Choosing moments to bound the energy of a ring of 8 sites in the Hubbard model

The eight sites have one orbital each, and the eight bonds are 1–2–…–8 and 1–8. The Hamiltonian is H = −t Σ hᵢⱼ + U Σ nᵢ↑nᵢ↓, where hᵢⱼ = Σσ (c†ᵢσ cⱼσ + h.c.) hops along a bond. Here t = 1 and U = 4, so energies are in units of t.

E₀ is the lowest energy of this finite lattice model with seven electrons. Which of 10 families of constraints raise a lower bound on it most?

Bounds are rounded outwards (lower ones down, upper ones up). Unless stated otherwise, gaps and percentages come from the printed numbers.

The one-electron levels are ±2, ±1.414 (twice) and 0 (twice), so seven free electrons leave an open shell, with one in the two orbitals at 0, at a total of −9.66. With the interaction, the best determinant found gives E₀ ≤ −4.397, and a Lanczos vector of spin 1/2 over 3920 determinants gives E₀ ≤ −5.597. Their difference, 1.200, serves as the correlation energy.

A ground state chosen with total Sᶻ = ½ makes the matrix ⟨A†B⟩ positive semidefinite for A, B in any list of operators, and has ⟨A†(Σnᵢ − 7)⟩ = ⟨A†(Sᶻ − ½)⟩ = 0, so the least ⟨H⟩ under these conditions is a lower bound. The first list has 1, cᵢσ, nᵢ, nᵢ↑nᵢ↓, cᵢ↑cᵢ↓, the spins Sᵢ and their adjoints. Averaging over the 16 permutations of the sites that preserve H leaves 43 unknown moments, and the bound is −9.657, which up to rounding is no better than dropping the interaction. No state has the optimal moments found. They make site 1 empty, single and double with probabilities p₀ = 0.125, p₁ = 0.875 and p₂ = 0.000, for which Cauchy–Schwarz limits √(⟨h₁₂⟩² + ⟨h₁₈⟩²) to √(8p₁)(√p₀ + √p₂) = 0.94, yet they have √(1.207² + 1.207²) = 1.71.

At site 1 the equations of motion are
  [c₁↑, H] = −c₂↑ − c₈↑ + 4n₁↓c₁↑,
  [n₁↓c₁↑, H] = 4n₁↓c₁↑ − (n₁↓c₂↑ − S⁻₁c₂↓ + c†₂↓c₁↑c₁↓) − (n₁↓c₈↑ − S⁻₁c₈↓ + c†₈↓c₁↑c₁↓).
They suggest some of these 10 candidates, each taken together with adjoints, spin-rotated images and i ↔ j:
- Hubbard operators: nᵢ↓cᵢ↑ on the 8 sites
- bond hops: c†ᵢσ cⱼσ′ on the 8 bonds
- spin-dressed electrons: Sᶻᵢcⱼ↑ + S⁻ᵢcⱼ↓ on the 8 bonds
- charge-dressed electrons: nᵢcⱼ↑ on the 8 bonds
- pair-dressed holes: c†ⱼ↓cᵢ↑cᵢ↓ on the 8 bonds
- assisted hops: Σσ (nᵢ,−σ − ½)c†ᵢσ cⱼσ on the 8 bonds
- distant spin dressings: Sᶻᵢcₖ↑ + S⁻ᵢcₖ↓ on the 8 pairs i, k two bonds apart
- two-site density matrices: ρ ⪰ 0 on the 8 bonds
- three-site density matrices: ρ ⪰ 0 on the 8 connected triples
- stationarity conditions: ⟨[H, A†B]⟩ = 0, true of any eigenstate, for A and B of the form cᵢ↑ or nᵢ↓cᵢ↑

Each round tries every candidate left. The table gives the share of the remaining gap that it closes, and the best is kept. A row ends when its family is kept. We stop after six rounds. Figures for sets whose bounds aren't printed use unrounded values.

candidate | round 1 | round 2 | round 3 | round 4 | round 5 | round 6
Hubbard operators | 75% | 42% | 35%
bond hops | 71% | 20% | 2% | 0% | 0% | 0%
spin-dressed electrons | 0% | 43%
charge-dressed electrons | 33% | 17% | 4% | 6% | 6% | 10%
pair-dressed holes | 41% | 15% | 11% | 6% | 9%
assisted hops | 39% | 5% | 3% | 1% | 0.3% | 0%
distant spin dressings | 0% | 0.2% | 5% | 13%
two-site density matrices | 44% | 0% | 0% | 0% | 0% | 0%
three-site density matrices | 75%
stationarity conditions | 0% | 1% | 0.3% | 0.3% | 0.1% | 0.1%

round | added | moments | largest block | seconds for the kept set | E₀ ≥ | gap/correlation energy
1 | three-site density matrices | 147 | 9 | 0.2 | −6.598 | 83%
2 | spin-dressed electrons | 171 | 9 | 0.2 | −6.172 | 48%
3 | Hubbard operators | 187 | 9 | 0.3 | −5.970 | 31%
4 | distant spin dressings | 255 | 12 | 0.3 | −5.920 | 27%
5 | pair-dressed holes | 327 | 16 | 0.6 | −5.891 | 25%
6 | charge-dressed electrons | 419 | 20 | 1.1 | −5.861 | 22%

The spin-dressed electrons work together with the three-site density matrices: they raise the bound by under 0.001 in round 1, but by 0.426 in round 2. Once the three-site density matrices are in, the gain from Hubbard operators falls from 3.031 to 0.419. Leaving one family out of the final set multiplies its gap by 1.23 (three-site density matrices), 1.54 (spin-dressed electrons), 1.55 (Hubbard operators), 1.19 (distant spin dressings), 1.15 (pair-dressed holes) and 1.11 (charge-dressed electrons).

Here are some uncertified moments of the optima found, beside the symmetry-averaged trial state's.

moment | round 1 | round 2 | round 6 | trial state
⟨n₁↑n₁↓⟩ | 0.079 | 0.070 | 0.069 | 0.075
⟨h₁₂⟩ | 1.141 | 1.053 | 1.009 | 1.000
⟨S₁·S₂⟩ | −0.277 | −0.242 | −0.253 | −0.240

The mean occupations per one-electron orbital, each rounded on its own, are:

level | round 1 | round 2 | round 6 | trial state
−2.000 | 1.996 | 1.883 | 1.830 | 1.837
−1.414 | 1.922 | 1.850 | 1.776 | 1.784
0.000 | 0.503 | 0.530 | 0.627 | 0.572
1.414 | 0.003 | 0.114 | 0.099 | 0.157
2.000 | 0.148 | 0.127 | 0.165 | 0.137

With the multipliers checked in interval arithmetic, the families kept give −5.861 ≤ E₀ ≤ −5.597. For other values of U, here is the bracket with the first list and Hubbard operators, and the share of it that one more family closes.

U | −8 | −2 | 1 | 2 | 8 | 16
E₀ ≤ | −28.073 | −13.168 | −8.286 | −7.168 | −4.073 | −3.064
E₀ ≥ | −29.494 | −13.718 | −8.521 | −7.718 | −5.494 | −4.619
bond hops | 3% | 3% | 0% | 2% | 0.1% | 0%
spin-dressed electrons | 14% | 10% | 44% | 47% | 48% | 49%
charge-dressed electrons | 35% | 24% | 13% | 13% | 20% | 35%
pair-dressed holes | 21% | 12% | 7% | 3% | 2% | 1%
assisted hops | 10% | 0% | 0% | 0% | 20% | 52%
distant spin dressings | 9% | 21% | 57% | 44% | 23% | 21%
two-site density matrices | 33% | 2% | 0.1% | 2% | 33% | 57%
three-site density matrices | 65% | 27% | 18% | 27% | 65% | 82%
stationarity conditions | 0% | 0% | 0% | 0% | 0% | 0%